Exact dimer ground states of a spin-(1, 1, 5/2) chain with one dimer and a lone spin per cell

Each cell n ∈ ℤ has spins aₙ, bₙ and cₙ of lengths 1, 1 and 5/2 (ħ = 1), in that order. With Tₙ = aₙ + bₙ,

H = D + λV, D = Σₙ 0.5 Tₙ², V = Σₙ [bₙ·Tₙ₊₁ + cₙ·Tₙ₊₁ − aₙ₊₁·Tₙ].

Singlets on these dimers have energy 0. Bracket the range −λ₋ ≤ λ ≤ λ₊ in which no state is lower.

Bounds are rounded outwards (lower ones down, upper ones up), but values after ≈ are rounded to the nearest. Percentages come from the printed bounds.

If C is a spin, or a sum of spins, outside a dimer of total spin T, and has length at most ℓ, then −r T²/2 ≤ C·T ≤ ℓ T²/2, with r = 1 for ℓ = ½ and ℓ + 1 otherwise, the triplet being the worst case. H ≥ 0 as long as each dimer's term in D pays for its terms in λV.

For λ > 0, the terms of V, grouped by dimer, obey (bₙ₋₁ + cₙ₋₁)·Tₙ − aₙ₊₁·Tₙ ≥ −(9/2 + 1) Tₙ²/2, so λ₊ ≥ 2/11. H is also the sum of the translates of

(1/12) T₁² + (5/12) T₂² + λ[b₁·T₂ + c₁·T₂ − a₂·T₁],

which on a₁…b₂ first turns negative at |λ| = 0.2419 for total spin ½, 0.1870 for 3/2, 0.2054 for 5/2 and 0.2628 for 7/2 (and no sooner for any other), so λ₊ ≥ 0.187.

Any state with ⟨λV⟩ < 0 wins once |λ| > ⟨D⟩/|⟨V⟩|. Trial states that gained little or nothing are left out. As a product state that repeats every two cells, couple b₁ + a₂ (spin 2) with b₂ to total spin 1, pointing down, so that, for example, ⟨b₁·b₂⟩ = −3/2, ⟨bᶻ₁⟩ = −3/4 and ⟨bᶻ₂⟩ = 1/2; couple c₂ with a₃ to total spin 3/2, pointing up, so that ⟨c₂·a₃⟩ = −7/2, ⟨cᶻ₂⟩ = 21/10 and ⟨aᶻ₃⟩ = −3/5; point c₁ up. Per cell this has ⟨D⟩ = 59/40 and ⟨V⟩ = −339/80, so λ₊ ≤ 118/339 ≈ 0.3481. The best state of a finite run, with singlets and unpolarized lone spins elsewhere, gives λ₊ ≤ 2/7 on c₁a₂b₂ (total spin 3/2), 0.2658 on a₁…b₂ (3/2) and 0.2434 on c₁…b₃ (3). Matrix-product states of bond dimension χ give λ₊ ≤ 0.8733/3.7983 ≤ 0.23 (χ = 4), 0.6529/2.9874 ≤ 0.2186 (χ = 8) and 0.5245/2.4265 ≤ 0.2162 (χ = 16). Sharing each term among its copies in a cluster, equally or optimally, gives these lower bounds on λ₊:

best cluster tried of each length | equal shares | optimized | short of 0.2162 by | time
a₁…b₂ | 0.132 | 0.187 | 14% | 0.05 s
c₁…b₃ | 0.200 | 0.200 | 7.5% | 0.2 s
b₁…b₃ | 0.187 | 0.202 | 6.6% | 2 s

So 0.202 ≤ λ₊ ≤ 0.2162. The lower bound comes from the row b₁…b₃, and the upper from the state with χ = 16, by separate certificates that are not printed.

For λ < 0, the terms of −V, grouped by dimer, obey aₙ₊₁·Tₙ − (bₙ₋₁ + cₙ₋₁)·Tₙ ≥ −(2 + 7/2) Tₙ²/2, so λ₋ ≥ 2/11. H is also the sum of the translates of

0.125 T₁² + 0.375 T₂² + λ[b₁·T₂ + c₁·T₂ − a₂·T₁],

which on a₁…b₂ first turns negative at |λ| = 0.2723 for total spin 5/2, 0.2162 for 7/2, 0.2910 for 9/2 and 0.3970 for 11/2 (and no sooner for any other), so λ₋ ≥ 0.216.

As a product state that repeats every two cells, couple b₁ + a₂ (spin 2) with a₁ to total spin 1, pointing up, so that, for example, ⟨a₁·b₁⟩ = −3/2, ⟨bᶻ₁⟩ = 3/4 and ⟨aᶻ₁⟩ = −1/2; point c₁, b₂, c₂ up. Per cell this has ⟨D⟩ = 13/8 and ⟨V⟩ = 67/16, so λ₋ ≤ 26/67 ≈ 0.3881. Finite runs give λ₋ ≤ 0.3463 on a₁…b₂ (total spin 7/2) and 0.2976 on c₁…b₃ (5). Matrix-product states give λ₋ ≤ 0.9909/3.6832 ≤ 0.2691 (χ = 4), 0.6719/2.6861 ≤ 0.2502 (χ = 8) and 0.5220/2.1097 ≤ 0.2475 (χ = 16). Clusters give these lower bounds on λ₋:

best cluster tried of each length | equal shares | optimized | short of 0.2475 by | time
a₁…b₂ | 0.173 | 0.216 | 13% | 0.05 s
c₁…b₃ | 0.225 | 0.225 | 9.1% | 0.2 s
b₁…b₃ | 0.212 | 0.227 | 8.3% | 2 s

So 0.227 ≤ λ₋ ≤ 0.2475. The lower bound comes from the row b₁…b₃, and the upper from the state with χ = 16, by separate certificates that are not printed.